Ground-state energy of soft matter in 3 dimensions with the contact repulsion max(0, 1 − r/2.6)^(3/2)

Identical classical particles lie in 3 dimensions at mean density 1, with the pair energy v(r) = max(0, 1 − r/2.6)^(3/2). They may coincide. Bound e₀, the infimum of the energy per particle e over all periodic configurations, with any cell and any number of particles in it.

Bounds are rounded outwards (lower ones down, upper ones up). Unless stated otherwise, gaps come from the printed bounds, and shares of the gap are rounded so that they add up.

Poisson summation gives, for any smooth and rapidly falling radial h,
e = [ĥ(0) − h(0)]/2 + ½ Σ n (v − h)(r) + ½ Σ m ĥ(k),
where n is the mean number of partners at distance r, m ≥ 0 is the Bragg intensity at |k| > 0 (1 for each reciprocal vector of a lattice), and transforms use exp(−2πik·x). The first term is Cohn and Kumar's bound if h ≤ v and ĥ ≥ 0. Numerically v̂(0) = 11.2186, and v̂ dips to −0.045 at k = 0.51, so h = v isn't allowed. The bcc crystal has its first Bragg shell at 1.122, and putting that at the dip would take (1.122/0.51)³ = 11 particles per site.

The best trial crystal from a wider scan, and four of its rivals, with each pair on a site costing v(0) = 1. Both v and e use the unrounded r, and e covers all shells, with the tail bounded.
crystal | per site | first three r (n) on other sites | v(r) | e, at most
simple hexagonal (c/a = 0.2) | 2 | 0.452 (4), 0.904 (4), 1.356 (4) | 0.751, 0.527, 0.331 | 5.083
diamond | 1 | 0.866 (4), 1.414 (12), 1.658 (12) | 0.545, 0.308, 0.218 | 5.136
bcc | 2 | 1.375 (16), 1.587 (12), 2.245 (24) | 0.324, 0.243, 0.0505 | 5.153
ideal hcp | 2 | 1.414 (24), 2 (12), 2.309 (4) | 0.308, 0.111, 0.0374 | 5.187
simple cubic | 1 | 1 (6), 1.414 (12), 1.732 (8) | 0.483, 0.308, 0.193 | 5.196

A certificate of degree 3. With x = 0.3πr² and y = πk²/0.3, the transform takes x, x², x³ times e⁻ˣ to 1.5 − y, 3.75 − 5y + y², 13.125 − 26.25y + 10.5y² − y³ times 0.3^(−3/2) e⁻ʸ. So
h = (0.917 − 0.218x + 0.487x² − 0.0752x³) e⁻ˣ has
ĥ = 0.3^(−3/2) (1.42925 − 0.243y − 0.3026y² + 0.0752y³) e⁻ʸ.
Interval arithmetic proves h ≤ v and ĥ ≥ 0. It's nearly tight at r = 0.31 (v = 0.8266, h = 0.8232), r = 2.59 (v = 0.0002385, h = 2.028×10⁻⁶) and k = 0.54 (ĥ = 0.0020). With ĥ(0) = 8.6981 it gives e₀ ≥ 3.8.

Higher degrees, verified in the same way, with the best of five widths. Gaps are relative to the correlation energy, 0.526, by which the upper bound undercuts the 5.609 of uncorrelated particles. The shells (uncertified) are the first with a weight over 0.001 in the relaxed optimum, the cheapest n, m ≥ 0 that obey Poisson's formula to that degree. No configuration need have them.
degree | x/πr² | r (n) | k (m) | lower bound | gap | seconds (for that width)
3 | 0.3 | 0.307 (9.49), 2.594 (199) | 0.54 (13.8) | 3.94 | 217% | 0.05
7 | 0.3 | 0.379 (11.1), 2.559 (146), 4.153 (354) | 0.503 (11.4), 0.875 (20.8) | 4.547 | 102% | 0.07
15 | 0.6 | 0.225 (6.02), 0.557 (5.27), 2.554 (144) | 0.503 (11.2), 0.876 (20.9) | 4.628 | 87% | 0.1
27 | 1 | 0.154 (3.57), 0.363 (3.63), 0.611 (4.16) | 0.502 (11.1), 0.877 (20.4) | 4.647 | 83% | 0.2
41 | 0.6 | 0.154 (4.8), 0.394 (2.31), 0.635 (4.24) | 0.503 (11.1), 0.879 (21) | 4.672 | 78% | 0.3
So 4.672 ≤ e₀ ≤ 5.083.

The gap, from unrounded values, shell by shell in the best trial state:
shell | n or m | share of gap
r = 0 | 1 | 4.2%
r = 0.452 | 4 | 0.1%
r = 0.904 | 4 | 3.4%
k = 0.511 | 6 | 0.9%
k = 0.885 | 6 | under 0.1%
k = 1.022 | 6 | 6.3%
Farther shells supply 85.1%.

The last h also proves e₀ ≥ 5.1555ρ − 0.4835 at every density ρ. If no two particles are closer than r₀, h ≤ v is only needed beyond it, and degree 41 gives e ≥ 4.762 for r₀ = 0.3, e ≥ 4.906 for r₀ = 0.5 and e ≥ 4.994 for r₀ = 0.7. That isn't enough to prove that particles must cluster.